Relaxation rate of a birth–death process with self-repressed production

A count n = 0, 1, 2, … rises by one at rate b(n) = 40/(n + 1) (self-repressed production) and falls by one at rate d(n) = 0.1n(n + 4) + 4 min(n, 4) (recombination with an excess partner + service). Bound the generator's gap Δ, with no cut-off on n.

Bounds are rounded outwards (lower ones down, upper ones up), and the constant B in Hardy's inequality is rounded up. Percentages come from the printed bounds.

For any observable f, the differences f(n+1) − f(n) decay under a tridiagonal matrix whose row n is −d(n), a(n) = b(n) + d(n+1), −b(n+1). Constants drop out, so its lowest level is Δ. A positive trial vector with successive ratios v(n) gives Chen's Barta-type bound Δ ≥ inf κ(n), κ = a(n) − d(n)/v(n−1) − b(n+1)v(n).
With v = 1, κ = (2n³ + 11n² + 19n + 410)/[10(n + 1)(n + 2)] for n ≥ 4, and runs 24.5, 341/30, 247/30, 7.1, 79/30, 103/42, 169/70, 221/90, 229/90, …. Its least value is at n = 6, so Δ ≥ 169/70.
With v = 3/2, κ = (n⁴ + 13n³ + 207n² − 55n + 950)/[30(n + 1)(n + 2)] for n ≥ 4, and runs 14.5, 6.2, 6.3, 7.8, 5.7, 45/7, 7.25, …. Its least value is at n = 4, so Δ ≥ 57/10.

From π(n+1)/π(n) = b(n)/d(n+1), the equilibrium π runs 0.016, 0.143, 0.311, 0.294, 0.153, 0.060, 0.018, 0.0044, …, with median 3. Hardy's inequality gives Δ ≥ 1/(4B), where B is the largest product of a tail's probability and the resistance Σ1/(πb) between it and the median. From the unrounded π, the largest on each side are 0.470 × 0.241 for n ≤ 2 and 0.0832 × 1.16 for n ≥ 5. So Δ ≥ 1/(4 × 0.114) ≥ 2.19.

To force κ ≥ x, take p(n) = b(n+1)v(n) from the pivots p(n) = a(n) − x − b(n)d(n)/p(n−1):
n | b | d | a | p at x = 6.7, rounded down | at 6.8, up
0 | 40 | 0 | 44.5 | 37.8 | 37.7
1 | 20 | 4.5 | 29.2 | 20.1 | 20.1
2 | 40/3 | 9.2 | 823/30 | 14.6 | 14.6
3 | 10 | 14.1 | 29.2 | 12.8 | 12.8
4 | 8 | 19.2 | 28.5 | 9.8 | 9.7
5 | 20/3 | 20.5 | 86/3 | 8.02 | 7.78
6 | 40/7 | 22 | 2059/70 | – | 6.46
7 | 5 | 23.7 | 30.6 | – | 5.46
8 | 40/9 | 25.6 | 2893/90 | – | 4.51
9 | 4 | 27.7 | 34 | – | 2.64
10 | 40/11 | 30 | 795/22 | – | −11.9
As p(5) ≥ (7/5)b(6), continue with v = 7/5. Then κ(6 + j) − 6.7 ≥ (j⁴ + 38j³ + 446j² + 1403j)/[35(j + 7)(j + 8)] ≥ 0, so Δ ≥ 6.7. The pivot −11.9 shows that a finite block has a level at or below 6.8, so Δ ≤ 6.8.

The same two tests, with x optimized:
pivots kept | tail v | Δ ≥ | Δ ≤ | width over the best upper bound | seconds
2 | 11/7 | 5.80 | 24.7 | 279% | 0.09
4 | 17/10 | 5.87 | 11.4 | 82% | 0.1
6 | 7/5 | 6.699 | 7.75 | 16% | 0.08
7 | 4/3 | 6.750 | 7.14 | 5.8% | 0.1
9 | 11/9 | 6.76699 | 6.797 | 0.44% | 0.09
11 | 7/6 | 6.76748 | 6.76841 | 0.014% | 0.08
13 | 10/9 | 6.76750 | 6.76752 | <0.001% | 0.09

So 6.76750 ≤ Δ ≤ 6.76752, a width of under 0.001% of the upper bound. Hardy reaches 32% of that bound, and v = 3/2 reaches 84%. The test function n has ⟨b⟩/Var n ≈ 12.34/1.592, about 1.15 times that bound (uncertified).